The vorticity at which a superconducting ring nucleates in a non-uniform field

The linearized Ginzburg–Landau operator H = (−i∇ − A)² − 6r² acts on the continuum ring 2/3 < r < 1, with ∂ψ/∂r = 0 at r = 2/3 and ∂ψ/∂r = −2ψ at r = 1. The field is B = 10 − 8r², in the hole too, so A_φ = 5r − 2r³. Which angular factor e^(imφ) has the lowest level E, and what is E?

Bounds are rounded outwards (lower ones down, upper ones up). Gaps come from the printed numbers.

The enclosed flux is Φ = 5r² − 2r⁴ quanta, and sector m has the potential (m − Φ)²/r² − 6r². Since 148/81 ≤ Φ ≤ 3, any m < 1 or m > 3 has a higher potential everywhere than the nearer of those two, and can't be lowest. Put r = 2/3 + (1/3)x and call the radial function f(x). For f > 0 obeying the boundary conditions, a sector's lowest level lies within the range of Hf/f (Barta). When its numerator and denominator are expanded in x^j(1 − x)^(n − j), with n the larger degree, Hf/f is a weighted mean of the ratios of their coefficients. Numerical solutions suggest separating the sectors at 2.3.

m = 2: Hf = [−(26244 + 26244x + 6561x²)f″ − (13122 + 6561x)f′ − (7580 + 18800x − 1876x² + 4136x³ + 4133x⁴ + 368x⁵ − 268x⁶ − 64x⁷ − 4x⁸)f]/(2916 + 2916x + 729x²), with f′(1) = −(2/3)f(1) and f′(0) = 0.
  f = 81 − 22x² + x⁴, f′ = −44x + 4x³,
  Hf/f = (540756 + 209304x + 581156x² − 288832x³ − 488601x⁴ + 42384x⁵ + 114510x⁶ + 9144x⁷ − 9705x⁸ − 1776x⁹ + 180x¹⁰ + 64x¹¹ + 4x¹²)/(236196 + 236196x − 5103x² − 64152x³ − 13122x⁴ + 2916x⁵ + 729x⁶).
The ratios are 540756/236196 ≈ 2.29, 6698376/3070548 ≈ 2.18, 38573396/18181989 ≈ 2.12, 136000768/64838718 ≈ 2.10, 325273311/155069235 ≈ 2.10, 552823416/261988020 ≈ 2.11, 680868234/320560983 ≈ 2.12, 609260292/286151454 ≈ 2.13, 391429503/184901373 ≈ 2.12, 175441140/84316140 ≈ 2.08, 51910632/25745364 ≈ 2.02, 9080424/4723920 ≈ 1.92, 708588/393660 ≈ 1.80, all below 2.3.

m = 1: Hf = [−(26244 + 26244x + 6561x²)f″ − (13122 + 6561x)f′ − (3287 + 8x − 1390x² + 6728x³ + 4457x⁴ + 368x⁵ − 268x⁶ − 64x⁷ − 4x⁸)f]/(2916 + 2916x + 729x²).
  f = 4 − x², f′ = −2x,
  Hf/f = (39340 + 78700x + 35091x² − 26904x³ − 19218x⁴ + 5256x⁵ + 5529x⁶ + 624x⁷ − 252x⁸ − 64x⁹ − 4x¹⁰)/(11664 + 11664x − 2916x³ − 729x⁴).
The ratios are 39340/11664 ≈ 3.37, 472100/128304 ≈ 3.68, 2513691/629856 ≈ 3.99, 7807824/1816668 ≈ 4.30, 15647202/3408075 ≈ 4.59, 21119940/4343382 ≈ 4.86, 19435869/3806109 ≈ 5.11, 12045996/2262816 ≈ 5.32, 4820148/872613 ≈ 5.52, 1128492/196830 ≈ 5.73, 118098/19683 ≈ 6.00, all above 2.3.

m = 3: Hf = [−(26244 + 26244x + 6561x²)f″ − (13122 + 6561x)f′ + (1249 − 37592x + 2362x² − 1544x³ − 3809x⁴ − 368x⁵ + 268x⁶ + 64x⁷ + 4x⁸)f]/(2916 + 2916x + 729x²).
  f = 47 − 6x² − 9x³ + 5x⁴ − x⁵, f′ = −12x − 27x² + 20x³ − 5x⁴,
  Hf/f = (373631 + 122744x + 457814x² − 639016x³ + 216988x⁴ − 54474x⁵ + 98748x⁶ + 29415x⁷ − 15609x⁸ − 827x⁹ + 1108x¹⁰ + 16x¹¹ − 44x¹² − 4x¹³)/(137052 + 137052x + 16767x² − 43740x³ − 16038x⁴ + 5103x⁵ + 729x⁶ − 729x⁷).
The ratios are 373631/137052 ≈ 2.726, 4979947/1918728 ≈ 2.595, 31073960/12351447 ≈ 2.516, 119356508/48383001 ≈ 2.467, 313156443/128612367 ≈ 2.435, 590303385/244885680 ≈ 2.411, 820235268/343474911 ≈ 2.388, 849305331/359178300 ≈ 2.365, 655078914/279930897 ≈ 2.340, 372135546/160531632 ≈ 2.318, 151782174/65815578 ≈ 2.306, 42311889/18259263 ≈ 2.317, 7282710/3070548 ≈ 2.372, 590490/236196 ≈ 2.500, all above 2.3.

So the ground state has m = 2. Polynomials fitted to flatten Hf/f about the numerical energies, checked exactly, for it and for m = 3, which lies about 0.341 higher:
degree | E ≥ | E ≤ | m = 3 level ≥ | ≤ | E's gap/splitting | seconds
3 | 1.98 | 2.40 | 1.8 | 3.9 | 1.2 | 0.01
4 | 2.03 | 2.16 | 2.29 | 2.59 | 0.38 | 0.02
6 | 2.08721 | 2.08774 | 2.4258 | 2.4308 | 0.0016 | 0.03
8 | 2.087467 | 2.087496 | 2.42810 | 2.42832 | 8.5e-5 | 0.03
11 | 2.087481530 | 2.087481607 | 2.42821017 | 2.42821075 | 2.3e-7 | 0.05

The candidate sectors' lowest levels are about 4.761 (m = 1), 2.087 (m = 2) and 2.428 (m = 3).

The lowest sector as B is scaled:
factor | m | lower | upper
0.3 | 1 | 1.8265 | 1.8266
0.55 | 1 | 1.8887 | 1.8888
0.85 | 2 | 1.8163 | 1.8164
1 | 2 | 2.0874 | 2.0875
1.1 | 3 | 2.1114 | 2.1115
So E is lower at factor 0.85 than at 0.55, although the field is stronger.